Pairing of 11 active electrons in levels of a periodic 4×4 tight-binding lattice: quasi-spin bounds

The model keeps five levels at ε = 0, 2, 4, 6, 8 (in model units), with room for 1, 4, 6, 4, 1 time-reversed pairs. Of the 11 electrons, one in level 2 stays unpaired (seniority 1), and its fixed energy 2 is left out. With p_j pairs in level j, and S₊ = Σ S_j₊ creating a pair in any state,
H = 4 p₂ + 8 p₃ + 12 p₄ + 16 p₅ − G S₊S₋, G = 0.5.
Bound the lowest energy E in this sector.

Bounds are rounded outwards (lower ones down, upper ones up), and the terms that go into them to the safe side. Gaps come from the printed numbers, unless stated otherwise.

Blocking leaves Ω = 1, 3, 6, 4, 1 places for 5 pairs. The levels are quasi-spins 1/2, 3/2, 3, 2, 1/2, with S_j₊S_j₋ = p_j(Ω_j − p_j + 1). The Fermi sea p = (1, 3, 1, 0, 0) gives E ≤ 20 − 0.5·(1·1 + 3·1 + 1·6) = 15. The total quasi-spin is ≤ 15/2, so its Casimir gives S₊S₋ ≤ 5·11 = 55 and E ≥ 20 − 0.5·55 = −7.5. The state φ that attains 55 fills each level to 1/3, and has energy (1/3)·124 − 27.5 ≤ 13.84.

Cauchy–Schwarz. With weights w = 0.13, 0.27, 0.35, 0.21, 0.04 of sum 1, S₊S₋ ≤ Σ S_j₊S_j₋/w_j, so H ≥ Σ f_j(p_j) with convex f_j:
f₁ = −(0.5/0.13) p(2 − p), increments −3.85
f₂ = 4 p − (0.5/0.27) p(4 − p), increments −1.56, 2.15, 5.85
f₃ = 8 p − (0.5/0.35) p(7 − p), increments −0.57, 2.29, 5.14, 8.00, 10.86, 13.71
f₄ = 12 p − (0.5/0.21) p(5 − p), increments 2.48, 7.24, 12.00, 16.76
f₅ = 16 p − (0.5/0.04) p(2 − p), increments 3.50
The 5 smallest increments end at 2.29 (next: 2.48) and give p = (1, 2, 2, 0, 0), so E ≥ −3.847 + 0.592 + 1.714 + 0 + 0 ≥ −1.55.

Pair vibrations (RPA). Close the lowest two levels, with four pairs and energy 12. Let b = S_j₋/√Ω_j above and S_j₊/√Ω_j below. Then b†b is at most the number of excitations and [b, b†] ≤ 1, so Bogoliubov's sum of squares for true bosons, if stable, still bounds H from below. Give the bosons the coupling 0.18, and bound the other 0.32 of G by the Casimir. The modes solve
1/z + 3/(z − 4) + 6/(8 − z) + 4/(12 − z) + 1/(16 − z) = 1/0.18.
At z = 6.123 the left side is at most 0.1634 + 1.4131 + 3.1966 + 0.6807 + 0.1013 < 1/0.18, so this chemical potential is stable, and the roots below that are ≤ 0.194 and 5.171. Their shifts from the closed levels give the zero-point energy, and the extra pair counts at the chemical potential, so E ≥ 12 + 6.123 − (0.194 − 0) − (5.171 − 4) − 0.32·55 ≥ −0.85.

Two-level pieces. Write H as a sum of four pieces, each with one step of the spectrum and a share of G, so that E is at least the sum of their minima. With q pairs above level k, a piece is tridiagonal in q, for two quasi-spins that Perron–Frobenius makes maximal.
k | piece | quasi-spins | q | lowest ≥
1 | 4 q − 0.005 S₊S₋ | 1/2, 7 | 4 to 5 | 15.774
2 | 4 q − 0.285 S₊S₋ | 2, 11/2 | 1 to 5 | −3.940
3 | 4 q − 0.205 S₊S₋ | 5, 5/2 | 0 to 5 | −7.767
4 | 4 q − 0.005 S₊S₋ | 7, 1/2 | 0 to 1 | −0.251
Piece 1 has diagonal (15.775, 19.75) and off-diagonal −0.005·(√50). Shifted by −15.774, its pivots are 0.00100, 2.7 > 0.
Piece 2 has diagonal (−0.275, 0.59, 2.595, 5.74, 10.025) and off-diagonal −0.285·(√80, √162, √192, √140). Shifted by 3.940, its pivots are 3.67, 2.76, 1.76, 0.831, 0.27 > 0.
Piece 4 has diagonal (−0.25, 3.775) and off-diagonal −0.005·(√50). Shifted by 0.251, its pivots are 0.00100, 2.8 > 0.
Summing all four, E ≥ 3.81.

Barta. No off-diagonal element of H is positive, so E is at least the least local energy Hψ/ψ of any ψ > 0. With the amplitude Π x_j^p_j on each placement of the 5 pairs, Hψ/ψ = Σ 2ε_j p_j − G[5 + (Σ p_j/x_j)(Σ (Ω_j − p_j) x_j)]. For x = 1, 0.69, 0.36, 0.25, 0.19, the five lowest of the 55 fillings p and the highest are
(1, 3, 1, 0, 0): 20 − 0.5·(5 + 8.126·2.99) ≥ 5.35
(1, 0, 4, 0, 0): 32 − 0.5·(5 + 12.112·3.98) ≥ 5.39
(0, 0, 5, 0, 0): 40 − 0.5·(5 + 13.889·4.62) ≥ 5.41
(0, 0, 4, 1, 0): 44 − 0.5·(5 + 15.112·4.73) ≥ 5.76
(1, 2, 2, 0, 0): 24 − 0.5·(5 + 9.455·3.32) ≥ 5.80
(0, 3, 0, 1, 1): 40 − 0.5·(5 + 13.611·3.91) ≥ 10.89
So E ≥ 5.35.

The projected BCS state (S₁₊ + 0.59 S₂₊ + 0.31 S₃₊ + 0.19 S₄₊ + 0.13 S₅₊)⁵|blocked⟩/5! has a squared norm of about 0.207, the t⁵ coefficient of (1 + t) (1 + 0.3481 t)³ (1 + 0.0961 t)⁶ (1 + 0.0361 t)⁴ (1 + 0.0169 t). It has ⟨p⟩ ≈ 0.838, 1.88, 1.73, 0.499, 0.0613 and, from unrounded values, Σ 2ε_j⟨p_j⟩ ≤ 28.2801 and ⟨S₊S₋⟩ ≥ 42.9632, so E ≤ 28.2801 − 0.5·42.9632 ≤ 6.799. Barta's least and greatest local energies Hψ/ψ for a converged ψ > 0 (55 components, 20 ms) give 6.780 ≤ E ≤ 6.781, with ⟨p⟩ ≈ 0.835, 1.88, 1.73, 0.494, 0.0640. That upper bound is a gain of 8.219 on the sea, of which this projected state misses 0.22%.

The column G = 0.5 gives the gap from each lower bound above to 6.781, as a share of that gain. The other two use their own gains, and retuned, unrounded bounds.
method | G = 0.125 | G = 0.5 | G = 2 | time
Casimir | 1553% | 174% | 28% | <1 ms
Cauchy–Schwarz | 628% | 101% | 44% | 70 ms
bosons | 31% | 93% | 18% | 0.1 s
two-level pieces | 222% | 36% | 2.5% | 60 ms
Barta | 141% | 17% | 0.78% | 30 ms